Moment hierarchy for the spin-1 Heisenberg model on a six-coordinated tetragonal net, J = (1, 0.2)

Spins 1 sit on an infinite six-coordinated tetragonal net. Its 3D cell has two sites (A1, A2), and A2(0,1,0) is A2 shifted by (0,1,0) cells. Each cell's six bonds form two symmetry classes:
class 1, J₁ = 1: A1–A2, A1–A2(0,1,0), A1–A2(0,0,−1), A1–A2(−1,0,−1) (making a connected net)
class 2, J₂ = 0.2: A1–A1(1,1,0), A2–A2(1,−1,0) (making chains)
H = Σ J Sᵢ·Sⱼ counts each bond once, with ħ = 1. Bound the ground-state energy per site, e.

Bounds and proved ranges are rounded outwards (lower ends down, upper ends up), and a tiny safety margin can shift even round values. Gaps and percentages come from the printed numbers.

Let c₁, c₂ be the means of ⟨S·S⟩ over each class. Then e = 2c₁ + 0.2 c₂. Squares give a first bound. Their four-spin terms cancel by S×S = iS, and an unbonded pair is given its extreme S·S.
Let S be A1's spin, and L₁ the sum over A2, A2(0,1,0), A2(0,0,−1), A2(−1,0,−1) and L₂ the sum over A1(1,1,0), A1(−1,−1,0). For U = −5.31 S − L₁ − 0.18 L₂ + iS×(L₁ + 0.18 L₂) and V = 5.31 + S·(L₁ + 0.18 L₂),
  0 ≤ U†·U + V² = 84.5883 + 28.86 S·L₁ + 5.6376 S·L₂ + 3L₁² + 1.08 L₁·L₂ + 0.0972 L₂².
On average S·L₁ = 4c₁, S·L₂ = 2c₂, L₁² ≤ 20, L₁·L₂ ≤ 8 and L₂² ≤ 6, so 115.44 c₁ + 11.2752 c₂ ≥ −153.8115.
Multiplying by 0.01733 gives e ≥ −2.66556 + R, with the remainder R = −0.00058 c₁ + 0.00461 c₂ (rounded away from zero). Since c₁ ≤ 1 and c₂ ≥ −2, R ≥ −0.0098. So e ≥ −2.6754.

Any state bounds e from above. These repeat a unit along the given cell vectors, perhaps with commuting or disjoint gates on top, so that interval arithmetic can evaluate them on the infinite lattice.
optimized unit | repeated by | e ≤
two unentangled spins | (1,0,0) (0,1,0) (0,0,1) | −1.8 + 10⁻⁶
two spins with 6 commuting gates exp(−iθSᶻSᶻ), one a bond, in local axes | (1,0,0) (0,1,0) (0,0,1) | −2.0932
one 10-site cluster | (1,2,0) (1,0,1) (1,−1,−1) | −1.9815
one 10-site cluster joined by two 3-site and two 2-site gates | (1,2,1) (1,1,−1) (1,−1,0) | −2.0838

The matrix ⟨P†Q⟩ over any list of operators is positive semidefinite in every state. A ground state averaged over symmetries keeps its energy, so entries can be equated under translations and 8 point operations, and many vanish or coincide by spin symmetries and time reversal. Optimizing over the remaining entries, or moments, is a semidefinite program, whose dual certificate is verified in interval arithmetic. The list is centred on A1, with 1 included, and reach is the sum of an operator's sites' distances from the centre, in bonds. For example, with A1, A2, A1(1,1,0) as sites 0 to 2, the matrix's real part, summed over components, includes
P \ Q | S₀ | S₁ | S₂ | iS₀×S₁ | iS₀×S₂
S₀ | 2 | c₁ | c₂ | −c₁ | −c₂
S₁ | c₁ | 2 | ⟨S₁·S₂⟩ | c₁ | 0
S₂ | c₂ | ⟨S₁·S₂⟩ | 2 | 0 | c₂
iS₀×S₁ | −c₁ | c₁ | 0 | 4 − c₁ − ⟨(S₀·S₁)²⟩ | 2⟨S₁·S₂⟩ − Re⟨(S₀·S₁)(S₀·S₂)⟩
iS₀×S₂ | −c₂ | 0 | c₂ | 2⟨S₁·S₂⟩ − Re⟨(S₀·S₁)(S₀·S₂)⟩ | 4 − c₂ − ⟨(S₀·S₂)²⟩

rung | operators added (how many) | moments | e ≥ | relative gap to −2.0932 | uncertified c₁, c₂ | seconds
1 | Sᵢ to reach 1 (7) | 8 | −4.4001 | 110% | −2.00, −2.00 | <0.1
2 | Sᵢ to reach 2 (37) | 49 | −3.6001 | 72% | −2.00, 2.00 | <0.1
3 | Sᵢ·Sⱼ on bonds to reach 1 (6) | 57 | −3.6001 | 72% | −2.00, 2.00 | <0.1
4 | Sᵢ×Sⱼ on bonds to reach 3 (36) | 259 | −2.2569 | 7.8% | −1.19, 0.60 | 0.1
5 | rank-2 SᵢSⱼ on bonds to reach 1 (6) | 259 | −2.2569 | 7.8% | −1.19, 0.60 | 0.1
6 | products of spins two steps apart to reach 2 (135) | 1132 | −2.2097 | 5.6% | −1.17, 0.63 | 1
7 | three-spin products to reach 2 (60) | 1211 | −2.2059 | 5.4% | −1.16, 0.62 | 1
8 | Sᵢ to reach 3 (117); Sᵢ·Sⱼ on bonds to reach 3 (36); Sᵢ×Sⱼ on bonds to reach 4 (56); rank-2 SᵢSⱼ on bonds to reach 3 (36); three-spin products to reach 3 (180) | 4360 | −2.1870 | 4.5% | −1.16, 0.64 | 35
Rank 2 is the symmetric traceless part of the tensor product, and pairs two steps apart get all three products. Three-spin products live on connected triples, as Sᵢ(Sⱼ·Sₖ) and Sᵢ·(Sⱼ×Sₖ). The levels of a four-arm star require 4c₁ ≥ −5, but rungs 1, 2 and 3 have −8.00, −8.00 and −8.00. Rung 4 has −4.76.

Starting from rung 7's −2.2059, each group of operators is either dropped or extended by one shell, and the extensions' gains were used to choose rung 8:
operators | e ≥ if dropped | next reach (how many) | moments | e ≥ if extended
Sᵢ | −2.3564 | 3 (117) | 1943 | −2.1920
Sᵢ·Sⱼ on bonds | −2.2242 | 3 (36) | 1484 | −2.2047
Sᵢ×Sⱼ on bonds | −2.2987 | 4 (56) | 1515 | −2.2044
rank-2 SᵢSⱼ on bonds | −2.2059 | 3 (36) | 1484 | −2.2059
products of spins two steps apart | −2.2526 | 3 (255) | 2396 | −2.2020
three-spin products | −2.2097 | 3 (180) | 2592 | −2.1967
Dropping Sᵢ costs most, 0.1505 or 134% of that rung's gap. Of the extensions that were run, that of Sᵢ gains most, 0.0139 or 12% of that rung's gap.

Rung 8 raises the −2.6754 worked out above to −2.1870, with a separate certificate that isn't printed. So −2.1870 ≤ e ≤ −2.0932, which is 0.2932 to 0.3870 below the unentangled state's −1.8. Diagonalizing 12 sites with periods (2,1,1) (1,−1,−1) (0,2,0) gives an uncertified −2.2460, which the lower bound rules out for the infinite lattice. Minimizing and maximizing a mean under rung 7 and e ≤ −2.0932 bounds it too.
symmetry-averaged mean | rung 8, uncertified | best trial state | proved range
c₁ | −1.157 | −1.131 | −1.178 to −1.000
c₂ | 0.638 | 0.845 | −0.457 to 0.964
S·S on A1–A1(1,0,0) (2 steps) | 0.783 | not run | 0.234 to 0.981
S·S on A1–A2(1,0,0) (2 steps) | −0.722 | not run | −1.019 to −0.010
S·S on A1–A1(1,−1,0) (3 steps) | 0.655 | not run | ≥ −0.492
S·S on A1–A2(0,−1,0) (3 steps) | −0.728 | not run | −1.200 to 0.394 (valid, but the solve stopped short)

At other values of J₂, rung 7 and a state with commuting gates, its repeating unit and angles chosen afresh for each row, give these bounds, beside the rung's uncertified means:
J₂ | e ≥ | e ≤ | relative gap | c₁ | c₂ | S·S on A1–A1(1,0,0)
−0.4 | −2.7022 | −2.6211 | 3.1% | −1.17 | 0.90 | 0.93
−0.2 | −2.5244 | −2.4412 | 3.4% | −1.17 | 0.87 | 0.91
0 | −2.3544 | −2.2649 | 4.0% | −1.18 | 0.82 | 0.88
0.4 | −2.1901 | −1.9048 | 15% | −1.04 | −0.29 | 0.38
0.6 | −2.2939 | −1.9539 | 17% | −0.94 | −0.71 | 0.21
1 | −2.6559 | −2.3249 | 14% | −0.81 | −1.04 | 0.08